Three electrons in a row of four wells, in one dimension

Three electrons (ħ = m = 1) move in the continuum on the whole line, in the potential v(x) = −5 exp(−(x + 4.5)²/0.5625) − 6 exp(−(x + 1.5)²/0.5625) − 5 exp(−(x − 1.5)²/0.5625) − 5.5 exp(−(x − 4.5)²/0.5625). They have the softened Coulomb repulsion w(r) = 1/√(r² + 1). E is the lowest doublet, and E′ the lowest quartet.

Bounds, including those on v, orbital energies and Onsager's cost, are rounded outwards (lower ones down, upper ones up). Gaps and the percentage recovered come from the printed numbers.

Cutting the line at ±8 with Neumann conditions can only lower E, and v ≥ −0.001 outside. With one, two or three electrons out there, their repulsion dropped and the rest bounded as below, the energy is at least −7.486 − 0.001 = −7.487, −4.027 − 2 × 0.001 = −4.029 or −3 × 0.001 = −0.003. So a lower bound for |x| < 8 holds on the whole line, up to −7.487.

Inside the cuts, orbitals 1 to 4 have energies of at least −4.027, −3.625, −3.228, −3.228. Dropping w gives E ≥ −2 × 4.027 − 3.625 = −11.679.

Onsager: w is positive definite, so the three electrons with countercharges 0.3, 1.5, 0.1 and 1 at −4.5, −1.5, 1.5 and 4.5 have energy ≥ 0, self-terms included. In place of their repulsion, v gains 0.3w(|x + 4.5|) + 1.5w(|x + 1.5|) + 0.1w(|x − 1.5|) + w(|x − 4.5|), at a cost of ½(3 + 0.3² + 1.5² + 0.1² + 1²)w(0) + 0.7w(3) + 1.53w(6) + 0.3w(9) ≤ 3.682. The new levels inside the cuts give E ≥ −2 × 2.377 − 2.346 − 3.682 = −10.782, recovering 73% of w's effect (about 1.23).

A preliminary trial state gives E ≤ −10.44. Bazley's inequality w ≥ P[P(w + c)⁻¹P]⁻¹P − c holds for any projection P and shift c > 0. If P keeps the orbital products with energy under the cutoff −10.44 + 3c, all others stay at or above −10.44, and a finite matrix gives the bound. Projected singly, the pairs in the orbitals (1,1,2), even or odd under exchange, would trade means for harmonic means:
pair | number | ⟨w⟩ | 1/⟨1/(w + 0.5)⟩ − 0.5
(1,1) even | 1 | 0.899 | 0.889
(1,2) odd | 1.5 | 0.166 − 2×10⁻⁷ ≈ 0.166 | 0.166
(1,2) even | 0.5 | 0.166 + 2×10⁻⁷ ≈ 0.166 | 0.166
First order is about −11.679 + 0.899 + 1.5 × 0.166 + 0.5 × 0.166 ≈ −10.448. The cutoff −8.94 keeps 21 doublets and gives −10.459. The best trial state's main configurations in the first eight orbitals have these uncertified weights.
orbitals | energy | in that matrix's lowest state | in the best trial state
(1,1,2) | −2 × 4.027 − 3.625 = −11.679 | 0.9959 | 0.9949
(1,2,4) | −4.027 − 3.625 − 3.228 = −10.880 | 0.0036 | 0.0042
(1,2,3) | −4.027 − 3.625 − 3.228 = −10.880 | 0.0003 | 0.0004
all others | – | 0.0002 | 0.0005

Rayleigh–Ritz with walls at ±8 gives upper bounds, and gaps are relative to w's effect, 1.23.
c | cutoff | Neumann states | lower | upper | gap | time
0.5 | −8.94 | 21 | −10.459 | −10.448 | 0.89% | 20 ms
1 | −7.44 | 66 | −10.4550 | −10.4486 | 0.52% | 30 ms
2 | −4.44 | 262 | −10.45113 | −10.45017 | 0.078% | 60 ms
3 | −1.44 | 701 | −10.45066 | −10.45038 | 0.023% | 0.21 s
With fewer states, Neumann cuts at ±5 give −11.530 inside but only −11.652 outside, and walls there give −9.738. Neumann cuts at ±6 give −10.462 inside and −7.597 outside, and walls there give −10.440. Altogether −10.45066 ≤ E ≤ −10.45038.

The same method encloses the other state.
state | bound without w (inside the cuts) | main orbitals and weight | lower | upper | minus E
lowest quartet | −10.880 | (1,2,4), 69% | −10.277054 | −10.277038 | [0.173326, 0.173622]

Other repulsions give:
w | E | E′ − E
0.1/√(r² + 1) | [−11.55497, −11.55495] | [0.73662, 0.73665]
0.25/√(r² + 1) | [−11.37051, −11.37047] | [0.64251, 0.64256]
0.5/√(r² + 1) | [−11.06338, −11.06327] | [0.48578, 0.48590]
1.5/√(r² + 1) | [−9.97874, −9.97870] | [0.00145, 0.00151]